Bounds on the magnetization of the Kondo–Hubbard model on the comb at n = 2/3

Spin-½ electrons move on an infinite one-dimensional lattice with sites A and B in each cell. Each site i also has a localized spin ½, labelled i′. Each cell's bonds, with the far end's cell offset in brackets, are of two types:
  α (backbone): A–A(1)
  β (teeth): A–B
Coordination numbers are 3 for A, and 1 for B.

  H = −Σ_bonds t T_ij + Σ_sites [U d_i + J_K S_i·S_i′],

with T_ij = Σ_σ (c†_iσ c_jσ + h.c.), n_i = n_i↑ + n_i↓, d_i = n_i↑ n_i↓ and S_i the spin at i. Here t = 1, U = 2 and J_K = −4. There are n = 2/3 electrons per site, or 4/3 per cell. Let m be twice the total Sᶻ per site, and e(m) the lowest energy per site at that m. How large can m be in a ground state, with and without a field term −b m?

Bounds are rounded outwards (lower ones down, upper ones up), the lines' intercepts down and trial values Φ up. Percentages come from the printed numbers, and the percentage of saturation is rounded up.

Lower bounds come from Anderson's argument. In a symmetry-averaged state equivalent terms have equal means, so one cell of H − μ Σ n_i − 2bSᶻ has the same mean as any cluster operator h with the same total coefficient for each type of term. That mean is at least the lowest level of h over all particle numbers. The coefficients are optimized on the sites A0 B0 A1, and then on A0 A1 B1 A2, there with T_ij and S_i·S_j allowed on further pairs, in 0.9 s a point. Sites are named by position, so B1 is site B of cell 1. Upper bounds are from matrix-product states of bond dimension up to 56. The gap between the two is given relative to the energy 0.651 that the lowest trial state gains over uncorrelated sites, filled at random so as to minimize just the on-site terms. These have energy −0.667.

At m = 1/3, with sites numbered from 1 as listed, the coefficients on three sites, at μ = −0.66 and b = 0.03, round to
  h = −T_13 − T_12 − 3.17 S_1·S_1′ − 0.83 S_3·S_3′ − 4 S_2·S_2′ + 1.69 d_1 + 0.31 d_3 + 2 d_2 + 0.51 n_1 + 0.15 n_3 + 0.66 n_2 + 0.01 Sᶻ_1 − 0.07 Sᶻ_3 − 0.02 Sᶻ_1′ − 0.04 Sᶻ_3′ − 0.06 Sᶻ_2 − 0.06 Sᶻ_2′.
With 0, 1, 2, … electrons the lowest levels are about −0.06, −1.74, −2.299, −2.299, −1.08, 2.09, 6.58. The proved minimum gives e ≥ [−2.2994 − 0.66 × 4/3 + 0.03 × 2/3]/2 ≥ −1.580.

At m = 4/3, the coefficients on three sites, at μ = −1.07 and b = 0.3, round to
  h = −T_13 − T_12 − 2.57 S_1·S_1′ − 1.43 S_3·S_3′ − 4 S_2·S_2′ + 2.46 d_1 − 0.46 d_3 + 2 d_2 + 0.4 n_1 + 0.67 n_3 + 1.07 n_2 − 0.15 Sᶻ_1 − 0.45 Sᶻ_3 − 0.08 Sᶻ_1′ − 0.52 Sᶻ_3′ − 0.6 Sᶻ_2 − 0.6 Sᶻ_2′.
The levels are about −0.60, −2.22, −2.296, −2.275, −0.82, 2.55, 7.68. The proved minimum gives e ≥ [−2.2957 − 1.07 × 4/3 + 0.3 × 8/3]/2 ≥ −1.462. A separate certificate, not shown, has less rounded coefficients, and its own minimum over all particle numbers gives −1.461.

The table's other lower bounds, including all those on 4 sites, come from separate certificates that are not shown. Unless stated otherwise, what follows uses the better lower bound in each row. Full polarization is m = 5/3. Each certificate holds at every m, as a line of slope b below e(m).
m | lower bound, 3 sites | lower bound, 4 sites | upper bound | gap | the better bound's line
0 | −1.585 | −1.411 | −1.318 | 14% | −1.411
1/3 | −1.580 | −1.411 | −1.317 | 14% | −1.414 + 0.007m
2/3 | −1.567 | −1.407 | −1.317 | 14% | −1.419 + 0.017m
1 | −1.548 | −1.397 | −1.315 | 13% | −1.438 + 0.041m
4/3 | −1.461 | −1.358 | −1.307 | 7.8% | −1.685 + 0.245m
5/3 | −1.357 | −1.254 | −1.195 | 9.1% | –
At full polarization any large enough b will do, so no line is listed.

Without a field, no line may lie above a trial energy at the ground state's m. Here the state with m = 0 reaches −1.318, so m ≤ (−1.318 + 1.685)/0.245 ≤ 1.50. That is 90% of saturation at most. By convexity and spin reversal e(0) is the minimum, so full polarization costs at least −1.254 + 1.318 = 0.064 and at most −1.195 + 1.411 = 0.216 per site. To beat the state with m = 4/3, saturation needs b ≥ (−1.254 + 1.307)/(1/3) ≥ 0.159.

In a field, m minimizes e − bm. A line a + sm and a trial value Φ of e − bm then require a + (s − b)m ≤ Φ.
  At b = 0.04 the state with m = 4/3 reaches −1.360, so m ≤ (−1.360 + 1.685)/(0.245 − 0.04) ≤ 1.59.
  At b = 0.1 the state with m = 4/3 reaches −1.440, so m ≥ (−1.440 + 1.411)/(0 − 0.1) ≥ 0.29.
  At b = 0.14 the state with m = 4/3 reaches −1.493, so m ≥ (−1.493 + 1.419)/(0.017 − 0.14) ≥ 0.60.
  At b = 0.2 the state with m = 4/3 reaches −1.573, so m ≥ (−1.573 + 1.438)/(0.041 − 0.2) ≥ 0.84.

Convexity also brackets the field that holds a given m between chords (lower limits under 0.01 are left out):
  m = 1/3: b ≤ (−1.307 + 1.411) ≤ 0.11
  m = 2/3: b ≤ (−1.307 + 1.407)/(2/3) ≤ 0.15
  m = 1: b ≤ (−1.307 + 1.397)/(1/3) ≤ 0.27
  m = 4/3: b ≤ (−1.195 + 1.358)/(1/3) ≤ 0.49